Is Seidl's plan optimal for four electrons with a softened Coulomb repulsion?

On a continuous line, the unit cells from x = 0 to 9 have constant densities ρ = A 0.2, B 0.3, C 0.7, D 0.7, E 0.5, F 0.2, G 0.2, H 0.5, J 0.7. Pairs at distance d repel with w = 1/√(d² + 4). V is the least mean repulsion of any plan, a joint distribution of the 4 positions with density ρ.

Bounds on V are rounded outwards (lower ones down, upper ones up), and percentages come from the printed numbers. Numbers after “at least” are rounded down, and those after “within” up, as is the constant κ.

With ∫xρ = 19.1 and ∫x²ρ ≈ 117.333, the mean d² of a pair is at most (2/3)(117.333 − 364.81/4) ≈ 17.42, which would need a fixed centre of mass. As w is falling and convex in d², V ≥ 1.296.

The running totals of ρ are 0.2, 0.5, 1.2, 1.9, 2.4, 2.6, 2.8, 3.3, 4. Seidl's plan puts particles where they reach t, t + 1, t + 2 and t + 3, for t uniform in (0, 1), moving linearly through
t | positions | repulsion, at the unrounded positions
0 | 0, 2.71, 4.2, 7.4 | 1.505
0.2 | 1, 3, 4.6, 7.8 | 1.585
0.3 | 1.33, 3.14, 4.8, 8 | 1.605
0.4 | 1.67, 3.29, 5, 8.14 | 1.632
0.5 | 2, 3.43, 5.5, 8.29 | 1.636
0.6 | 2.14, 3.57, 6, 8.43 | 1.615
0.8 | 2.43, 3.86, 7, 8.71 | 1.597
0.9 | 2.57, 4, 7.2, 8.86 | 1.597
1 | 2.71, 4.2, 7.4, 9 | 1.597
Integrating over t gives V ≤ 1.5958475. The plan would be optimal if w were convex in d, but w is concave below d ≈ 1.41. The tangent at d = 2.55 stays under w down to 0, and using it on that stretch makes w convex and gives V ≥ 1.5784377. The two differ because neighbours come within 1.43.

A plan on cell centres becomes a continuous one, with the same distances, when all particles slide together across their cells. This one gives V ≤ 1.624:
probability | cells | d | repulsion, rounded
0.2 | ACEH | 2, 4, 7, 2, 5, 3 | 0.3536 + 0.2236 + 0.1374 + 0.3536 + 0.1857 + 0.2774 = 1.5313
0.1 | BDEH | 2, 3, 6, 1, 4, 3 | 0.3536 + 0.2774 + 0.1581 + 0.4472 + 0.2236 + 0.2774 = 1.7373
0.1 | BDEJ | 2, 3, 7, 1, 5, 4 | 0.3536 + 0.2774 + 0.1374 + 0.4472 + 0.1857 + 0.2236 = 1.6249
0.1 | BDFJ | 2, 4, 7, 2, 5, 3 | 0.3536 + 0.2236 + 0.1374 + 0.3536 + 0.1857 + 0.2774 = 1.5313
0.1 | CDFJ | 1, 3, 6, 2, 5, 3 | 0.4472 + 0.2774 + 0.1581 + 0.3536 + 0.1857 + 0.2774 = 1.6994
0.2 | CDGJ | 1, 4, 6, 3, 5, 2 | 0.4472 + 0.2236 + 0.1581 + 0.2774 + 0.1857 + 0.3536 = 1.6456
0.1 | CDHJ | 1, 5, 6, 4, 5, 1 | 0.4472 + 0.1857 + 0.1581 + 0.2236 + 0.1857 + 0.4472 = 1.6475
0.1 | CEHJ | 2, 5, 6, 3, 4, 1 | 0.3536 + 0.1857 + 0.1581 + 0.2774 + 0.2236 + 0.4472 = 1.6456

For a lower bound, take any plan and round each coordinate up or down at random, independently and without bias, to a mesh of spacing h. That adds a variance of h²/6 on average, so if w″ ≤ κ the repulsion rises by at most κh²/6 for each pair, or κh² in all. Here w″ peaks at d² = 6, and κ = 0.0253 suffices. Whatever the plan, each cell's weight goes equally to its ends, giving node occupations m. So for any potential u on the nodes, the rounded plan costs at least the mesh bound, Σmu + min(repulsion − Σu), minimized over all their configurations. For h = 1, with an optimal u rounded:
x = 0, 1, 2, 3, 4, 5, 6, 7, 8, 9: m = 0.1, 0.25, 0.5, 0.7, 0.6, 0.35, 0.2, 0.35, 0.6, 0.35; u = 0, 0.13, 0.298, 0.451, 0.489, 0.418, 0.346, 0.308, 0.193, 0.059
Rounded down, Σmu is 1.2503 and the minimum is 0.3382, with particles at 1, 4, 4 and 8.

Finer meshes, with upper bounds from sliding plans across cells of side h (the best of which stands for V in gap/V), give
h | nodes | mesh bound | κh², rounded up | V ≥ | V ≤ | gap/V | time
1 | 10 | 1.588 | 0.026 | 1.562 | 1.624 | 3.9% | 0.01 s
1/2 | 19 | 1.5943 | 0.0064 | 1.5879 | 1.6028 | 0.93% | 0.02 s
1/4 | 37 | 1.5955 | 0.0016 | 1.5939 | 1.5974 | 0.22% | 0.1 s
1/8 | 73 | 1.59566 | 0.00040 | 1.59526 | 1.59614 | 0.055% | 0.9 s
1/16 | 145 | 1.595708 | 0.000099 | 1.595609 | 1.595822 | 0.013% | 11 s

In the finest mesh plan, particles can coincide, and the centre of mass has variance 0.43, against 0.44 in Seidl's. A particle's mean distance to its nearest neighbour, by its cell, is (uncertified)
cell | A | B | C | D | E | F | G | H | J
Seidl's plan | 2.36 | 1.71 | 1.47 | 1.50 | 1.57 | 2.07 | 2.07 | 2.58 | 2.31
mesh plan | 2.40 | 1.75 | 1.37 | 1.52 | 1.55 | 2.14 | 2.07 | 2.58 | 2.31

The best of these bounds are 1.595609 ≤ V ≤ 1.595822, so Seidl's plan is too high by at least 0.0015%. Changing the range in w = 1/√(d² + s), and taking the better of the mesh h = 1/8 and the bounds from Seidl's plan:
s | V ≥ | V ≤ | Seidl's plan | which is
0.25 | 2.0670 | 2.0671 | 2.0671 | optimal, as the tangent at d = 0.64 leaves w unchanged at all its distances
1 | 1.9244 | 1.9245 | 1.9245 | optimal, as the tangent at d = 1.28 leaves w unchanged at all its distances
9 | 1.3223 | 1.3227 | 1.3277 | too high by at least 0.37%
36 | 0.84477 | 0.84486 | 0.85023 | too high by at least 0.63%